Bounds on the spin states of ions of spin 1/2 and 3/2 joined by a ligand at 100°

The cluster has six orbitals and eight electrons, with model parameters in eV:
- ion A: orbital d₁ at ε = −3; U = 6
- ligand L: orbitals x and y at ε = −6; U = 3, J = 0.6
- ion B: orbitals d₁, d₂ and d₃ at ε = −11; U = 6, J = 1
Each atom has Σ εᵢnᵢ + U Σ nᵢ↑nᵢ↓, plus Kanamori's (U − 5J/2)nᵢnⱼ − 2J Sᵢ·Sⱼ + J(c†ᵢ↑c†ᵢ↓cⱼ↓cⱼ↑ + h.c.) for each pair of its orbitals. The hopping −t Σσ (c†ᵢσ cⱼσ + h.c.) has t = 0.61 for A(d₁)–L(x); t = −0.61 for B(d₁)–L(x); t = 0.51 for A(d₁)–L(y) and B(d₁)–L(y); t = 0.1 for A(d₁)–B(d₁).

E(S) is this finite model's lowest energy with total spin S, measured from −39 eV, the rounded minimum without hopping. Which spin is lowest, and how much of the Hilbert space does a proof need?

Bounds are rounded outwards (lower ones down, upper ones up, after a tiny safety margin that can shift even round values). Differences and percentages come from the printed numbers.

Write n(s) for an atom with n electrons and spin s. The atomic multiplets used below are
- A: 0(0) at 0; 1(1/2) at −3; 2(0) at 0
- L: 2(1) at −10.8; 2(0) at −9.6 and −8.4; 3(1/2) at −12; 4(0) at −12
- B: 2(1) at −19; 3(3/2) at −24; 3(1/2) at −21; 4(1) at −21; 4(0) at −19

Sort the states of spin S into classes by the multiplet on each atom. If a state's parts have lengths xₖ, then ⟨H⟩ ≥ Σ fₖxₖ² − 2Σ τₖₗxₖxₗ, where fₖ is class k's atomic energy and τₖₗ, for l < k, is the norm of the hopping between two classes. So this comparison matrix's lowest eigenvalue bounds E(S) from below. H also conserves the parity of the electron count in each of {A(d₁), L(x), L(y), B(d₁)}, B(d₂) and B(d₃), so each parity sector can have its own matrix, and E(S) is at least the least of their bounds. Numerically a lowest state lies in (even, odd, odd) for S = 1 and 2. There the matrix has 12 classes for S = 1 and four classes for S = 2.

class | A L B | f | τ to earlier rows, S = 1 | τ to earlier rows, S = 2 | x² at the bound, S = 1 | true weight
1 | 1(1/2) 4(0) 3(3/2) | 0 | – | – | 0.836 | 0.888
2 | 1(1/2) 3(1/2) 4(1) | 3 | 0.795 to 1 | 0.795 to 1 | 0.082 | 0.055
3 | 1(1/2) 4(0) 3(1/2) | 3 | 0.795 to 2 | no such state | 0.006 | <10⁻⁵
4 | 2(0) 3(1/2) 3(3/2) | 3 | 0.795 to 1, 0.100 to 2 | 0.795 to 1, 0.100 to 2 | 0.063 | 0.054
5 | 1(1/2) 3(1/2) 4(0) | 5 | 0.795 to 3 | no such state | 0.0002 | <10⁻⁵
6 | 0(0) 4(0) 4(1) | 6 | 0.115 to 1, 1.12 to 2, 0.0817 to 3 | no such state | 0.004 | 0.0007
7 | 2(0) 3(1/2) 3(1/2) | 6 | 0.100 to 2, 0.795 to 3, 0.100 to 5 | no such state | 0.0009 | 0.00004
8 | 2(0) 2(1) 4(1) | 7.2 | 0.795 to 2, 0.459 to 4, 0.649 to 7 | 0.795 to 2, 0.795 to 4 | 0.002 | 0.0008
9 | 2(0) 4(0) 2(1) | 8 | 0.115 to 1, 0.0817 to 3, 0.918 to 4, 0.649 to 7 | no such state | 0.002 | 0.0004
10 | 2(0) 2(0) 4(1) | 8.4 | 0.795 to 2, 0.649 to 4, 0.459 to 7 | no such state | 0.002 | 0.001
11 | 2(0) 2(1) 4(0) | 9.2 | 0.795 to 5, 0.795 to 7 | no such state | 0.00001 | <10⁻⁵
12 | 2(0) 2(0) 4(1) | 9.6 | 0.795 to 2, 0.649 to 4, 0.459 to 7 | no such state | 0.002 | 0.00006

With their entries unrounded, the matrices' lowest eigenvalues are at least −0.4809 and −0.4031. Next, keep all states below a cut in f. Alone they give an upper bound. Keeping their coupling to the rest, whose own block is replaced by floors from its comparison matrix, gives a lower bound. For S = 1 the cuts keep 1, 33 and 74 of 105 states. The last row is a verified diagonalization, and the others took 0.3 s in all.

method | E(1) | E(2)
classes by charge alone | ≥ −0.6753 | ≥ −0.4068
classes by multiplet | ≥ −0.5096 | ≥ −0.4068
classes by multiplet and parity | ≥ −0.4809 | ≥ −0.4031
cut at 1 eV | [−0.481, 0.001] | [−0.404, 0.001]
cut at 6 eV | [−0.3992, −0.3754] | [−0.3901, −0.3731]
cut at 10 eV | [−0.3984, −0.3983] | [−0.3901, −0.3900]
all states | [−0.39834, −0.39833] | [−0.39006, −0.39005]

For S = 1 the multiplet bound in the sector shown misses the last row's upper end by 0.08257 eV, or 21% of |E(1)|, which measures the gain from hopping. Making the true state's couplings between classes all negative changes nothing, so the slack comes from its parts not attaining the norms and floors. The ground state is a triplet, as the same diagonalization puts the spins not shown at or above 1.953 eV, and the quintet is 8.27 to 8.29 meV higher. Given its upper bound, the rows down to the cut at 6 eV already exclude the other spin shown.

With every hopping scaled, the bound by multiplet and parity and a numerical eigenvector give these brackets.

factor | E(1) | E(2) | width/|E(1)|
0.25 | [−0.02720, −0.02650] | [−0.02643, −0.02616] | 2.6%
0.5 | [−0.1121, −0.1046] | [−0.1050, −0.1030] | 7.2%
1.5 | [−1.148, −0.836] | [−0.851, −0.815] | 37%
2 | [−2.079, −1.378] | [−1.401, −1.338] | 51%